He⁺ beside a point charge of −1 at a separation of 0.4: a lower bound from the local energy, built term by term

An electron moves around two fixed point charges on the z axis: A, of charge 2, at z = −0.2, and B, of charge −1, at z = 0.2. Its distances are a from A and b from B. E is the ground-state energy. In atomic units, without the constant Coulomb energy between A and B,
  H = −∇²/2 + V, with V = 1/b − 2/a.
A large variational calculation gives E ≈ −0.666873 (computed), and the continuum starts at 0. The task is to prove a lower bound without a basis set.

The configurations are |a − b| ≤ 0.4 ≤ a + b. Let c = (a² + b² − 0.16)/(2ab), the cosine of the angle between the directions to A and B. The lowest state is unique and has no nodes, so it is a function of a and b. With Δ = ∇²,
  |∇a|² = 1, |∇b|² = 1, ∇a·∇b = c, Δa = 2/a, Δb = 2/b.

The local energy of φ = exp(−S) is
  W = Hφ/φ = V + ΔS/2 − |∇S|²/2.
For any state ψ of this form, integration by parts gives ⟨ψ|H − W|ψ⟩ = ∫|∇ψ − ψ∇φ/φ|²/2 ≥ 0, so E ≥ inf W (Barta's inequality). Here S must be finite inside the region. It may have cusps, but no kink across a surface, which would add a delta function to W. W is concave in the coefficients of S, so optimizing them is a convex problem with one constraint for each configuration, and only a few constraints are active. Adding a multiple of f to S changes W at the rate Δf/2 − ∇S·∇f. It can raise the best bound by at most its coefficient times the sum of these rates, weighted by the active constraints' Lagrange multipliers. Limits are for ε → 0⁺. Where W diverges, the constraint is that its leading coefficient is not negative, and the rates are those of that coefficient. The rates use the printed coefficients. Multipliers and optimized values are only computed. The multipliers add up to 1, apart from those where W diverges, and negligible ones are left out. “Proved” means that W ≥ the bound, with its denominators cleared, was verified rigorously for all configurations by Bernstein subdivision. Proved bounds are rounded down, and the gaps and their percentages come from the bounds and E as printed.

Start with S = αa + βb, for which
  W = (α − 2)/a + (β + 1)/b − α²/2 − β²/2 − αβc.
With β = −0.5 and α = 2.04, E ≥ −1.19 is proved, which leaves a gap of 0.52 to the computed E.
At the optimum, the active constraints are:
  (1) a = 1/ε, b = 1/ε + 0.4 (far away, on the axis, on the side of A): W → −α²/2 − αβ − β²/2, multiplier 0.8
  (2) a = 0.115, b = 0.285 (between A and B, on the side of A): multiplier 0.2
Constraint (2) lies on a = 0.2 + 0.5ℓ, b = 0.2 − 0.5ℓ for some ℓ, where
  W = −(α − β)²/2 + 10(α − 2)/(2 + 5ℓ) + 10(β + 1)/(2 − 5ℓ).

Each new term comes from a scan of simple ones, with constants sized from the variational wave function. Every candidate in turn is added, with all the coefficients roughly optimized, and one is picked by how much of the gap it closes, with a penalty for a long Δf. The other candidates shown are sampled afterwards, favouring those that gain, but leaving out any that beat it or nearly tie. Pairs of the candidates shown are tried too, though some may be skipped. A pair is kept only if it looks clearly better than those tried that include the term picked and have no tiny coefficient. The search also tries dropping a term that it added earlier, or changing any constant in it. These tries are reported only when they are adopted.

Round 1. About 50 candidates are tried for a term γf, including these:
  f = 1/(a² + b²), Δf = −12/(a² + b²)² + 8a²/(a² + b²)³ + 8b²/(a² + b²)³ + 16abc/(a² + b²)³.
  f = ln(0.5 + ab), Δf = 2a/(b(0.5 + ab)) + 2b/(a(0.5 + ab)) + 2c/(0.5 + ab) − a²/(0.5 + ab)² − b²/(0.5 + ab)² − 2abc/(0.5 + ab)².
  f = (a − b)³, Δf = −6a²/b + 30a + 6b²/a − 30b − 12ac + 12bc.
  f = ln(a² + b²), Δf = 12/(a² + b²) − 4a²/(a² + b²)² − 4b²/(a² + b²)² − 8abc/(a² + b²)².
  f = ln(1.4 + a − b), Δf = 2/(a(1.4 + a − b)) − 2/(b(1.4 + a − b)) + 2(c − 1)/(1.4 + a − b)².
  f = ab, Δf = 2a/b + 2b/a + 2c. It makes ε²W → −2γ² at a = 1/ε + 0.4, b = 1/ε, so γ = 0.
  f = b/(1 + a), Δf = 2/(b(1 + a)) − 2b/(a(1 + a)²) − 2c/(1 + a)² + 2b/(1 + a)³.
With all the coefficients optimized again:
  f | rates at (1), (2) | weighted sum | best γ | bound
  1/(a² + b²) | 0, −630 | −130 | −0.0064 | −0.92
  ln(0.5 + ab) | 0, 2.7 | 0.54 | 0.17 | −1.09
  (a − b)³ | 0, −2.0 | −0.4 | −0.15 | −1.12
  ln(a² + b²) | 0, 66 | 13 | 0.059 | −0.76
  ln(1.4 + a − b) | 0, −1.2 | −0.24 | −0.42 | −1.08
  b/(1 + a) | 0, 5.0 | 1 | 0.48 | −0.73
Keep b/(1 + a), so that S = αa + βb + γb/(1 + a).
With γ = 0.48, β = −0.99 and α = 2.198, E ≥ −0.73 is proved, which leaves a gap of 0.063.
At the optimum, the active constraints are:
  (1) a = 0.91, b = 0.94 (on the side of A): multiplier 0.87
  (2) a = 1/ε + 0.4, b = 1/ε (far away, on the axis, on the side of B): W → −α²/2 − αβ − β²/2, multiplier 0.1
  (3) a = 0.135, b = 0.265 (between A and B, on the side of A): multiplier 0.03
  (4) a = ε, b = 0.4 + ε (at A): εW → α − 2γ/5 − 2, multiplier 0.24

Round 2. About 50 candidates are tried for a term δf, including these:
  f = ab. It makes ε²W → −2δ² at a = 1/ε + 0.4, b = 1/ε, so δ = 0.
  f = ln(0.2 + (a − b)²), Δf = 4(a − b)/(a(0.2 + (a − b)²)) − 4(a − b)/(b(0.2 + (a − b)²)) + 4(1 − c)/(0.2 + (a − b)²) + 8(a − b)²(c − 1)/(0.2 + (a − b)²)².
  f = a/(a + b), Δf = 2/(a(a + b)) − 2(2 + c)/(a + b)² − 2a/(b(a + b)²) + 4a(1 + c)/(a + b)³.
  f = ln(0.5 + a²), Δf = 6/(0.5 + a²) − 4a²/(0.5 + a²)².
With all the coefficients optimized again:
  f | rates at (1), (2), (3), (4) | weighted sum | best δ | bound
  ln(0.2 + (a − b)²) | 0.99, 0, 18, −2.2 | 0.87 | 0.023 | −0.716
  a/(a + b) | −0.072, 0, 2.4, 2.5 | 0.61 | 0.040 | −0.714
  ln(0.5 + a²) | −0.60, 0, 4.3, 0 | −0.39 | −0.0088 | −0.726
Keep a/(a + b), so that S = αa + βb + γb/(1 + a) + δa/(a + b).
With δ = 0.04, γ = 0.46, β = −0.92 and α = 2.116, E ≥ −0.716 is proved, which leaves a gap of 0.049.
At the optimum, the active constraints are:
  (1) a = 0.62, b = 0.77 (on the side of A): multiplier 0.75
  (2) a = 1/ε + 0.4, b = 1/ε (far away, on the axis, on the side of B): W → −α²/2 − αβ − β²/2, multiplier 0.23
  (3) a = 0.155, b = 0.245 (between A and B, on the side of A): multiplier 0.01
  (4) a = 0.1, b = 0.5 (on the axis, on the side of A): multiplier 0.01

Round 3. About 50 candidates are tried for a term ηf, including these:
  f = a/(5 + b), Δf = 2/(a(5 + b)) − 2a/(b(5 + b)²) − 2c/(5 + b)² + 2a/(5 + b)³.
  f = 1/(a + b), Δf = −8/(25ab(a + b)³).
  f = ln(0.9 − a + b), Δf = −2/(a(0.9 − a + b)) + 2/(b(0.9 − a + b)) + 2(c − 1)/(0.9 − a + b)².
  f = (a − b)², Δf = 12 − 4a/b − 4b/a − 4c.
  f = a², Δf = 6. It makes ε²W → −2η² at a = 1/ε + 0.4, b = 1/ε, so η = 0.
With all the coefficients optimized again:
  f | rates at (1), (2), (3), (4) | weighted sum | best η | bound
  a/(5 + b) | 0.0028, 0, 0.72, 1.5 | 0.024 | 0.17 | −0.711
  1/(a + b) | 1.17, 0, −65.8, −6.66 | 0.15 | no gain (meaning under about 1% of what is left to gain)
  ln(0.9 − a + b) | −0.067, 0, 0.93, −6.2 | −0.10 | −0.23 | −0.699
  (a − b)² | 0.31, 0, 4.5, −6.4 | 0.21 | 0.056 | −0.708
Keep ln(0.9 − a + b), so that S = αa + βb + γb/(1 + a) + δa/(a + b) + η ln(0.9 − a + b).
With η = −0.23, δ = 0.04, γ = 0.45, β = −0.746 and α = 1.929, E ≥ −0.7 is proved, which leaves a gap of 0.033.
At the optimum, the active constraints are:
  (1) a = 1, b = 1.01 (on the side of A): multiplier 0.77
  (2) a = 1/ε + 0.4, b = 1/ε (far away, on the axis, on the side of B): W → −α²/2 − αβ − β²/2, multiplier 0.16
  (3) a = 0.09, b = 0.49 (on the axis, on the side of A): multiplier 0.04
  (4) a = 0.24, b = 0.16 (between A and B, on the side of B): multiplier 0.03

Round 4. About 45 candidates are tried for a term ζf, including these:
  f = a². It makes ε²W → −2ζ² at a = 1/ε + 0.4, b = 1/ε, so ζ = 0.
  f = a²/(3 + a), Δf = 6/(3 + a) − 6a/(3 + a)² + 2a²/(3 + a)³.
  f = a²/(0.5 + a), Δf = 6/(0.5 + a) − 6a/(0.5 + a)² + 2a²/(0.5 + a)³.
  f = b/(0.5 + a), Δf = 2/(b(0.5 + a)) − 2b/(a(0.5 + a)²) − 2c/(0.5 + a)² + 2b/(0.5 + a)³.
With all the coefficients optimized again:
  f | rates at (1), (2), (3), (4) | weighted sum | best ζ | bound
  a²/(3 + a) | −0.015, −1.2, 0.86, 0.44 | −0.16 | −0.10 | −0.692
  a²/(0.5 + a) | −0.24, −1.2, 3.9, 1.3 | −0.18 | −0.13 | −0.686
  b/(0.5 + a) | −0.043, 0, −13, 14 | −0.13 | −0.074 | −0.690
Keep a²/(0.5 + a), so that S = αa + βb + γb/(1 + a) + δa/(a + b) + η ln(0.9 − a + b) + ζa²/(0.5 + a).
With ζ = −0.13, η = −0.326, δ = −0.007, γ = 0.35, β = −0.615 and α = 1.917, E ≥ −0.6868 is proved, which leaves a gap of 0.020.
At the optimum, the active constraints are:
  (1) a = 0.69, b = 0.81 (on the side of A): multiplier 0.61
  (2) a = 1/ε + 0.4, b = 1/ε (far away, on the axis, on the side of B): W → −α²/2 − αβ − αζ − β²/2 − βζ − ζ²/2, multiplier 0.22
  (3) a = 1.33, b = 0.93 (on the axis, on the side of B): multiplier 0.09
  (4) a = 0.22, b = 0.62 (on the axis, on the side of A): multiplier 0.06
  (5) a = 0.12, b = 0.28 (between A and B, on the side of A): multiplier 0.02
  (6) a = 0.4 + ε, b = ε (at B): εW → β + 5γ/7 − 5δ/2 + 2η + 1, multiplier 0.04

Round 5. The term a/(a + b) now adds little, as the others alone can reach −0.6870.
Drop it, so that S = αa + βb + γb/(1 + a) + η ln(0.9 − a + b) + ζa²/(0.5 + a).
With ζ = −0.11, η = −0.31, γ = 0.36, β = −0.634 and α = 1.917, E ≥ −0.688 is proved, which leaves a gap of 0.021.
At the optimum, the active constraints are:
  (1) a = 0.71, b = 0.82 (on the side of A): multiplier 0.68
  (2) a = 1/ε, b = 1/ε + 0.4 (far away, on the axis, on the side of A): W → −α²/2 − αβ − αζ − β²/2 − βζ − ζ²/2, multiplier 0.25
  (3) a = 0.2, b = 0.6 (on the axis, on the side of A): multiplier 0.06
  (4) a = 0.15, b = 0.25 (between A and B, on the side of A): multiplier 0.01
  (5) a = 0.4 + ε, b = ε (at B): εW → β + 5γ/7 + 2η + 1, multiplier 0.063

Round 6. About 45 candidates are tried for a term δf, including these:
  f = ln(0.6 − a + b), Δf = −2/(a(0.6 − a + b)) + 2/(b(0.6 − a + b)) + 2(c − 1)/(0.6 − a + b)².
  f = ln(2 + a²), Δf = 6/(2 + a²) − 4a²/(2 + a²)².
  f = ln(0.2 + (a − b)²).
  f = b²/(5 + b), Δf = 6/(5 + b) − 6b/(5 + b)² + 2b²/(5 + b)³.
  f = b²/(5 + b²), Δf = 6/(5 + b²) − 14b²/(5 + b²)² + 8b⁴/(5 + b²)³.
With all the coefficients optimized again:
  f | rates at (1), (2), (3), (4), (5) | weighted sum | best δ | bound
  ln(0.6 − a + b) | −0.024, 0, −3.3, −0.048, 5 | 0.10 | 0.033 | −0.6850
  ln(2 + a²) | 0.25, 0, 1.2, 1.1, 0 | 0.25 | 0.018 | −0.6839
  ln(0.2 + (a − b)²) | 1.2, 0, −7.4, 20, −2.2 | 0.43 | 0.0086 | −0.6831
  b²/(5 + b) | 0.17, −1.2, 0.20, 0.80, 0 | −0.16 | −0.021 | −0.6847
  b²/(5 + b²) | 0.13, 0, 0.19, 0.84, 0 | 0.11 | 0.038 | −0.6839
Keep ln(0.2 + (a − b)²), so that S = αa + βb + γb/(1 + a) + η ln(0.9 − a + b) + ζa²/(0.5 + a) + δ ln(0.2 + (a − b)²).
With δ = 0.009, ζ = −0.11, η = −0.27, γ = 0.354, β = −0.687 and α = 1.966, E ≥ −0.6835 is proved, which leaves a gap of 0.017.

So far, S = 1.966a − 0.687b + 0.354b/(1 + a) − 0.27 ln(0.9 − a + b) − 0.11a²/(0.5 + a) + 0.009 ln(0.2 + (a − b)²)
gives E ≥ −0.6835. The gap is 3.2% of the first one, and 2.5% of the binding energy. Optimized, all the terms give −0.6831, and leaving out one that was added earlier would give:
  without b/(1 + a): −0.761
  without ln(0.9 − a + b): −0.694
  without a²/(0.5 + a): −0.715

The search went further. Those steps are left out, as each gained little or was not proved, but they did lead to a better bound. The best one proved is E ≥ −0.681, which leaves a gap of 0.014, and comes from
  S = 1.962a − 0.645b + 0.305b/(1 + a) − 0.27 ln(0.9 − a + b) − 0.11a²/(0.5 + a) + 0.013 ln(0.2 + (a − b)²) − 0.04a²/(3 + a).